Bounds from closed walks for the Hubbard model on the diamond lattice at n = 1

Spin-½ electrons move on an infinite three-dimensional lattice with sites A and B in each cell. Each cell's bonds, with the far end's cell offset in brackets, are A–B, B–A(1,0,0), B–A(0,1,0), B–A(0,0,1). Each site has four bonds.

  H = −Σ_bonds t T_ij + Σ_sites U d_i,

with T_ij = Σ_σ (c†_iσ c_jσ + h.c.), n_i = n_i↑ + n_i↓ and d_i = n_i↑ n_i↓. Here t = 1 and U = 10. There is n = 1 electron per site, and e is the ground-state energy per site. What do closed walks prove about e and ⟨d⟩?

Bounds are rounded outwards (lower ones down, upper ones up). Gaps come from the printed bounds.

The Langer–Mattis bound. The lattice is bipartite, with A on one side and B on the other, so averaging over particle–hole conjugation makes every ⟨n_iσ⟩ = ½. Then b_iσ = (2n_i,−σ − 1)c_iσ has {b, b†} = 1 and ⟨{c, b†}⟩ = 0, so c and b obey Pauli's principle as two orbitals would. Since d = (c†b + b†c)/4 + n_σ/2, H is quadratic in them apart from U/4 per site, and a level ε of the hopping matrix gives the block [[ε, 1.25], [1.25, 0]] for each spin. Filling the negative levels gives
  e ≥ 2.5 − avg √(ε² + 6.25),
where avg is the mean over that matrix's spectrum. The Fermi sea in a staggered magnetic field ±Δ has ⟨d_i⟩ = ¼ − m_i², m_i being its staggered shift of ⟨n_i↑⟩. With |U|m² ≥ 2Δm − Δ²/|U|,
  e ≤ 2.5 + Δ²/10 − avg √(ε² + Δ²).

At wave vector k the levels solve ε² − 4 − 2 cos k₁ − 2 cos k₂ − 2 cos k₃ − 2 cos(k₁ − k₃) − 2 cos(k₁ − k₂) − 2 cos(k₂ − k₃) = 0. Let w count the walks of j steps to each site. Then Σw², averaged over the start, is M_2j = avg ε^2j.
  From A (and likewise B), by j:
    1: 1 on B(−1,0,0), B(0,−1,0), B(0,0,−1), B. Σw² = 4.
    2: 4 on A; 1 on A(−1,0,0), A(−1,0,1), A(−1,1,0), A(0,−1,0), A(0,−1,1), A(0,0,−1), A(0,0,1), A(0,1,−1), A(0,1,0), A(1,−1,0), A(1,0,−1), A(1,0,0). Σw² = 28.
    3: 7 on 4 sites; 2 on 12 sites; 1 on 12 sites. Σw² = 256.
    4: 28 on A; 12 on 12 sites; 4 on 6 sites; 2 on 24 sites; 1 on 12 sites. Σw² = 2716.
    5: 64 on 4 sites; 30 on 12 sites; 17 on 12 sites; 6 on 16 sites; 3 on 24 sites; 2 on 12 sites; 1 on 12 sites. Σw² = 31504.
    6: 256 on A; 141 on 12 sites; 72 on 6 sites; 42 on 24 sites; 24 on 12 sites; 9 on 24 sites; 6 on 8 sites; 3 on 48 sites; 1 on 12 sites. Σw² = 387136.
So M_2 = 4, M_4 = 28, M_6 = 256, M_8 = 2716, M_10 = 31504 and M_12 = 387136.

In x = ε², the square root has negative even derivatives and positive odd ones. So Gauss's quadrature overestimates its mean, and Radau's, with an extra node at x = 0, underestimates it.
  One Gauss node, at M_2: e ≥ 2.5 − √(4 + 6.25) ≥ −0.7016.
  One Radau node, at M_4/M_2 = 7 with weight M_2²/M_4 = 4/7, and Δ = 4.6: 2.5 + 2.116 − (3/7) × 4.6 − (4/7)√(7 + 21.16) gives e ≤ −0.3877.
More nodes are zeros of the orthogonal polynomials P_(j+1) = εP_j − a_j P_(j−1), with a_j = 4, 3, 5, 3.4, 371/85, 23635/6307. Each sum is of weight × square root, and its bound is certified from unrounded values.
  Gauss, to M_6: x² − 12x + 20 = 0 at 2.00000 and 10.00000; 0.75000 × 2.87228 + 0.25000 × 4.03113 ≈ 3.16199, so e ≥ −0.6620.
  Radau, to M_8, Δ = 4.6: 5x² − 77x + 219 = 0 at 3.76427 and 11.63573; 0.23288 × 4.60000 + 0.62581 × 4.99242 + 0.14131 × 5.72676 ≈ 5.00480, so e ≤ −0.3888.
  Gauss, to M_10: 17x³ − 336x² + 1635x − 1484 = 0 at 1.17411, 5.82348 and 12.76711; 0.51923 × 2.72472 + 0.39571 × 3.47469 + 0.08506 × 4.36086 ≈ 3.16066, so e ≥ −0.6607.
  Radau, to M_12, Δ = 4.6: 371x³ − 8723x² + 57092x − 93281 = 0 at 2.46478, 7.56767 and 13.47969; 0.15203 × 4.60000 + 0.53929 × 4.86053 + 0.25206 × 5.35982 + 0.05662 × 5.88555 ≈ 5.00481, so e ≤ −0.3888.
Walks of 16, 24 or 32 steps give −0.6606 ≤ e ≤ −0.3888, in <0.1 s. By Radau's rule the lower formula is at most −0.6605.

Anderson's bound instead spreads one cell of H − μN over equivalent terms of an operator h on the sites A000 B000 A001 B001 A010 A100, numbered from 1, and takes its lowest level over all particle numbers. Sites are named by position, so B100 is site B of cell (1,0,0). The best weights, at μ = 5, round to
  h = −2.82(T_12 + T_25 + T_26)/3 − 1.09 T_23 − 0.09 T_34 + 1.57(d_1 + d_5 + d_6)/3 + 16.64 d_2 + 1.83 d_3 − 0.04 d_4 − 0.78(n_1 + n_5 + n_6)/3 − 8.32 n_2 − 0.92 n_3 + 0.02 n_4.
With 0, 1, 2, … electrons the lowest levels are about 0.00, −8.78, −10.41, −10.91, −11.13, −11.332, −11.331, −11.332, −11.12, −10.91, −10.41, −8.78, 0.00. The proved minimum gives e ≥ [−11.3323 + 5 × 2]/2 ≥ −0.6662. A separate certificate, not shown, has less rounded coefficients, and its own minimum over all particle numbers gives −0.6658.
Below, U varies, and the best bounds' gap is relative to |upper bound|.
U | Langer–Mattis | cluster | upper bound | gap
2.5 | −1.3108 | −1.4704 | −1.1728 | 12%
5 | −1.0046 | −1.1083 | −0.7240 | 39%
10 | −0.6606 | −0.6658 | −0.3888 | 70%
20 | −0.3761 | −0.3149 | −0.1985 | 59%
40 | −0.1967 | −0.1427 | −0.0998 | 43%
The cluster is better at U = 20 and 40. At large U the two formulas tend to −8/|U| and −4/|U|.

Thus, at U = 10, −0.6606 ≤ e ≤ −0.3888. The lower bound comes from walks of 32 steps, by a separate certificate that is not shown. Since e is concave in U with slope ⟨d⟩, the chord to U = 40 gives ⟨d⟩ ≥ (−0.1427 + 0.3888)/30 ≥ 0.008, and that to U = 2.5 gives ⟨d⟩ ≤ (−0.3888 + 1.3108)/7.5 ≤ 0.123. Uncertified, the lower formula's slope is 0.047, and a mean-field state with about the energy of the upper bound has 0.037.